Moment hierarchy for the transverse-field Ising ferromagnet on the stacked J₁–J₂ square lattice, J = (−1, −1, −1), h = 7

Spins 1/2 with Pauli matrices X, Y, Z sit on the infinite stacked J₁–J₂ square lattice (identical layers directly above each other). Its 3D cell has one site (A), and A(1,0,0) is A shifted by (1,0,0) cells. Each cell's five bonds form three symmetry classes:
class 1, J₁ = −1: A–A(1,0,0), A–A(0,1,0) (in a layer, making sheets)
class 2, J₂ = −1: A–A(1,1,0), A–A(1,−1,0) (in a layer, making sheets)
class 3, J₃ = −1: A–A(0,0,1) (between layers, making chains)
H = Σ J ZᵢZⱼ − h Σ Xᵢ counts each bond once, with h = 7. Bound the ground-state energy per site, e.

Bounds and proved ranges are rounded outwards (lower ends down, upper ends up). Gaps and percentages come from the printed numbers.

Let z₁, z₂, z₃ be the means of ⟨ZZ⟩ over each class and x that of ⟨X⟩ over the sites. Then e = −2z₁ − 2z₂ − z₃ − 7x. Squares give a first bound. Products are symmetrized, so that anticommuting strings cancel, and a string outside H is bounded by ±1.
Call A site 0 and A(1,0,0), A(−1,0,0), A(0,1,0), A(0,−1,0), A(1,1,0), A(1,−1,0), A(−1,1,0), A(−1,−1,0), A(0,0,1), A(0,0,−1) sites 1 to 10, with T₁ = Z₀Z₁+Z₀Z₂+Z₀Z₃+Z₀Z₄, T₂ = Z₀Z₅+Z₀Z₆+Z₀Z₇+Z₀Z₈, T₃ = Z₀Z₉+Z₀Z₁₀ and T₄ = X₀. For V = −1.24 + 0.08 T₁ + 0.08 T₂ + 0.07 T₃ + T₄,
  0 ≤ V² = 1.5376 − 0.1984 T₁ − 0.1984 T₂ − 0.1736 T₃ − 2.48 T₄ + 0.0064 T₁² + 0.0128 T₁T₂ + 0.0112 T₁T₃ + 0.16 T₁T₄ + 0.0064 T₂² + 0.0112 T₂T₃ + 0.16 T₂T₄ + 0.0049 T₃² + 0.14 T₃T₄ + T₄².
On average T₁ = 4z₁, T₂ = 4z₂, T₃ = 2z₃, T₄ = x, T₁² ≤ 8 + 8z₂, T₁T₂ ≤ 8 + 8z₁, T₁T₃ ≤ 8, T₁T₄ = 0, T₂² ≤ 16, T₂T₃ ≤ 8, T₂T₄ = 0, T₃² ≤ 4, T₃T₄ = 0 and T₄² = 1, so −0.6912 z₁ − 0.7424 z₂ − 0.3472 z₃ − 2.48 x ≥ −2.9924.
Multiplying by 2.694 gives e ≥ −8.06153 + R, with the remainder R = −0.13791 z₁ + 0.00003 z₂ − 0.06465 z₃ − 0.31888 x (rounded away from zero). Since z₁ ≤ 1, z₂ ≥ −1, z₃ ≤ 1 and x ≤ 1, R ≥ −0.52147. So e ≥ −8.5830.

Any state bounds e from above. These repeat a unit along the given cell vectors, perhaps with commuting or disjoint gates on top, so that interval arithmetic can evaluate them on the infinite lattice.
optimized unit | repeated by | e ≤
one unentangled spin | (1,0,0) (0,1,0) (0,0,1) | −7.45 + 10⁻⁶
one spin with 5 commuting gates exp(−iθSᶻSᶻ), one a bond, in local axes | (1,0,0) (0,1,0) (0,0,1) | −7.4864
one 16-site cluster | (2,−1,−1) (1,2,1) (0,2,−2) | −7.4685
one 16-site cluster joined by four 4-site gates | (2,2,0) (2,−2,0) (0,0,2) | −7.4796

The matrix ⟨P†Q⟩ over any list of operators is positive semidefinite in every state. A ground state averaged over symmetries keeps its energy, so entries can be equated under translations and 16 point operations, and many vanish or coincide by spin symmetries and time reversal. Optimizing over the remaining entries, or moments, is a semidefinite program, whose dual certificate is verified in interval arithmetic. The list is centred on A, with 1 included, and reach is the sum of an operator's sites' distances from the centre, in bonds. For example, with A, A(1,0,0), A(1,1,0), A(0,0,1) as sites 0 to 3, the matrix's real part includes
P \ Q | Z₀ | Z₁ | Z₂ | Z₃ | iY₀
Z₀ | 1 | z₁ | z₂ | z₃ | x
Z₁ | z₁ | 1 | z₁ | ⟨Z₁Z₃⟩ | 0
Z₂ | z₂ | z₁ | 1 | ⟨Z₂Z₃⟩ | 0
Z₃ | z₃ | ⟨Z₁Z₃⟩ | ⟨Z₂Z₃⟩ | 1 | 0
iY₀ | x | 0 | 0 | 0 | 1

rung | operators added (how many) | moments | e ≥ | relative gap to −7.4864 | uncertified z₁, z₂, z₃, x | seconds
1 | X, Y, Z to reach 1 (33); H's own bond strings to reach 1 (10) | 40 | −7.6707 | 2.5% | 0.48, 0.48, 0.48, 0.75 | <0.1
2 | X, Y, Z to reach 2 (135); H's own bond strings to reach 4 (132) | 394 | −7.5570 | 0.94% | 0.49, 0.49, 0.48, 0.73 | 0.7
3 | other Pauli strings on bonds to reach 2 (176) | 1035 | −7.5200 | 0.45% | 0.48, 0.47, 0.47, 0.73 | 2
4 | X, Y, Z to reach 3 (357) | 1549 | −7.5071 | 0.28% | 0.48, 0.48, 0.48, 0.73 | 7

Starting from rung 3's −7.5200, each group of operators is either dropped or extended by one shell, and the extensions' gains were used to choose rung 4:
operators | e ≥ if dropped | next reach (how many) | moments | e ≥ if extended
X, Y, Z | −7.5982 | 3 (357) | 1549 | −7.5071
H's own bond strings | −7.5201 | 5 (318) | 1664 | −7.5196
other Pauli strings on bonds | −7.5570 | not run | – | –
Dropping X, Y, Z costs most, 0.0782 or 233% of that rung's gap. Of the extensions that were run, that of X, Y, Z gains most, 0.0129 or 38% of that rung's gap.

Rung 4 raises the −8.5830 worked out above to −7.5071, with a separate certificate that isn't printed. So −7.5071 ≤ e ≤ −7.4864, which is 0.0364 to 0.0571 below the unentangled state's −7.45. Quantum Monte Carlo on 1000 sites at temperature 1/10 gives an uncertified −7.4891 ± 0.0029. Minimizing and maximizing a mean under rung 3 and e ≤ −7.4864 bounds it too.
symmetry-averaged mean | rung 4, uncertified | best trial state | proved range
z₁ | 0.482 | 0.488 | 0.348 to 0.591
z₂ | 0.479 | 0.486 | 0.345 to 0.590
z₃ | 0.478 | 0.485 | not run
x | 0.730 | 0.722 | 0.648 to 0.821
ZZ on A–A(1,0,1) (2 steps) | 0.460 | not run | 0.314 to 0.581
ZZ on A–A(1,1,1) (2 steps) | 0.459 | not run | 0.315 to 0.581
ZZ on A–A(2,0,1) (3 steps) | 0.457 | not run | 0.307 to 0.586
ZZ on A–A(1,0,2) (3 steps) | 0.455 | not run | not run
ZZ on A–A(2,0,2) (4 steps) | 0.457 | not run | not run

At other values of h, rung 3 and a state with commuting gates, its repeating unit and angles chosen afresh for each row, give these bounds, beside the rung's uncertified means:
h | e ≥ | e ≤ | relative gap | z₁ | z₂ | z₃ | x | ZZ on A–A(1,0,1)
1 | −5.0501 | −5.0500 | 0.0020% | 0.99 | 0.99 | 0.99 | 0.10 | 0.99
3 | −5.4531 | −5.4511 | 0.037% | 0.91 | 0.91 | 0.91 | 0.30 | 0.91
5 | −6.2709 | −6.2590 | 0.19% | 0.74 | 0.74 | 0.74 | 0.52 | 0.73
9 | −9.2045 | −9.1598 | 0.49% | 0.16 | 0.15 | 0.15 | 0.94 | 0.11
11 | −11.1393 | −11.1262 | 0.12% | 0.07 | 0.07 | 0.06 | 0.98 | 0.02
15 | −15.0936 | −15.0901 | 0.023% | 0.04 | 0.04 | 0.04 | 0.99 | 0.01